The transverse-field Ising model on a polyhedron of 8 triangles and 8 quadrilaterals, at Γ = 1.5

With Pauli matrices on 14 sites, H = C − Γ Σ Xᵢ and C = Σ J ZᵢZⱼ over 28 bonds:
J = 1 on the path 1–2–…–14, 1–3, 1–13, 2–4, 2–14, 3–11, 5–11, 5–14, 6–11, 6–14, 7–10, 8–10, 8–14, 9–12, 11–13, 12–14
Bound the lowest energy E₀.

Bounds are rounded outwards (lower ones down, upper ones up), and the values g(b) are rounded down before they are summed. Errors come from the printed bounds.

C is least, −20, in 2 configurations, such as {2,3,5,6,8,10,12,13} down, which frustrates 2–3, 5–6, 8–10, 12–13. So −20 − 14×1.5 = −41 ≤ E₀ ≤ −21, the energy with every X = 1. Give each site half of its bonds' energy, of size at most ½Σ|J|. Xᵢ anticommutes with that, so E₀ ≥ −4×√(1.5² + 1.5²) − 8×√(1.5² + 2²) − 2×√(1.5² + 3²) ≥ −35.194. That ignores frustration. Sharing out only 0.75C, and bounding the rest by C's minimum, E₀ ≥ −0.25×20 − 4×√(1.5² + 1.125²) − 8×√(1.5² + 1.5²) − 2×√(1.5² + 2.25²) ≥ −34.879.

No off-diagonal element is positive, so E₀ ≥ min Hψ/ψ over configurations, for any ψ > 0 (Barta). Take ψ = r^(C/2) with r = 0.779. If flipping site i raises C by 2bᵢ, then Hψ/ψ = Σ g(bᵢ) with g(b) = −b/2 − 1.5×0.779ᵇ, which is at least −3.336 at b = 6, −2.553 at 4, −2.21 at 3, −1.911 at 2, −1.669 at 1, −1.5 at 0, −1.426 at −1, −1.472 at −2, −1.674 at −3, −2.074 at −4, −3.713 at −6. The worst configuration at 8 of the 22 values of C:
C | configurations | down spins of the worst | Hψ/ψ
−20 | 2 | {2,3,5,6,8,10,12,13} | 2g(6) + 4g(3) + 8g(2) ≥ −30.8
−16 | 16 | {2,3,5,6,8,12,13} | g(6) + 2g(4) + 2g(3) + 6g(2) + 2g(1) + g(−2) ≥ −29.138
−14 | 48 | {1,2,3,5,6,8,10,12,13} | 2g(6) + 3g(3) + 5g(2) + 3g(0) + g(−3) ≥ −29.031
−4 | 1966 | {5,6,8,10,12} | g(4) + 2g(3) + 6g(2) + g(−1) + g(−2) + g(−3) + 2g(−4) ≥ −27.159
4 | 1752 | {1,4,7,9} | 4g(3) + 4g(0) + 4g(−2) + 2g(−6) ≥ −28.154
10 | 416 | {1,4,7} | 3g(3) + 2g(0) + 5g(−2) + g(−3) + g(−4) + 2g(−6) ≥ −28.164
22 | 8 | {1} | g(3) + 3g(−2) + 3g(−3) + 5g(−4) + 2g(−6) ≥ −29.444
28 | 2 | {} | 4g(−3) + 8g(−4) + 2g(−6) ≥ −30.714
The other 14 values of C give at least −29.434, so Barta's bound is E₀ ≥ −30.8.

The eigenvector certifies −26.39011 ≤ E₀ ≤ −26.39010. It has mean X ≈ 0.62, and weight ≈ 0.21 on the 2 minima of C. Optimized Barta and Rayleigh bounds, with sizes counted after symmetry, and errors from that upper end relative to the 5.3901 that it gains below −21:
  log ψ ∝ C (1 parameter): −30.781 (81%) and −25.504 (16%)
  a weight per bond (6 parameters): −28.675 (42%) and −25.856 (9.9%)
  + ZᵢZⱼ at distance 2 (16 parameters, 0.2 s): −27.256 (16%) and −26.267 (2.3%)
  + all ZᵢZⱼ (22 parameters, 0.1 s): −26.988 (11%) and −26.300 (1.7%)
  + any function of each bᵢ (31 parameters, 0.6 s): −26.681 (5.4%) and −26.355 (0.65%)
Minimizing ⟨H⟩ subject only to ⟨O†O⟩ ≥ 0 needs no enumeration. It gives −27.082 (13%; 70 moments) with O spanned by 1 and single Paulis, −27.082 (13%; 169 moments) with bond ZZ too and −26.487 (1.8%; 1212 moments, 3 s) with all bond strings.

The two simple lower bounds at other fields, each retuned, with wC shared out among the sites and the rest bounded by C's minimum:
Γ | w | anticommutation ≥ | r | Barta ≥ | E₀ ≤
0.25 | 0.15 | −22.50 | 0.543 | −20.77 | −20.17
1 | 0.5 | −29.92 | 0.723 | −25.98 | −22.82
3 | 1 | −50.75 | 0.864 | −48.16 | −44.21
10 | 1 | −142.92 | 0.9527 | −142.16 | −140.67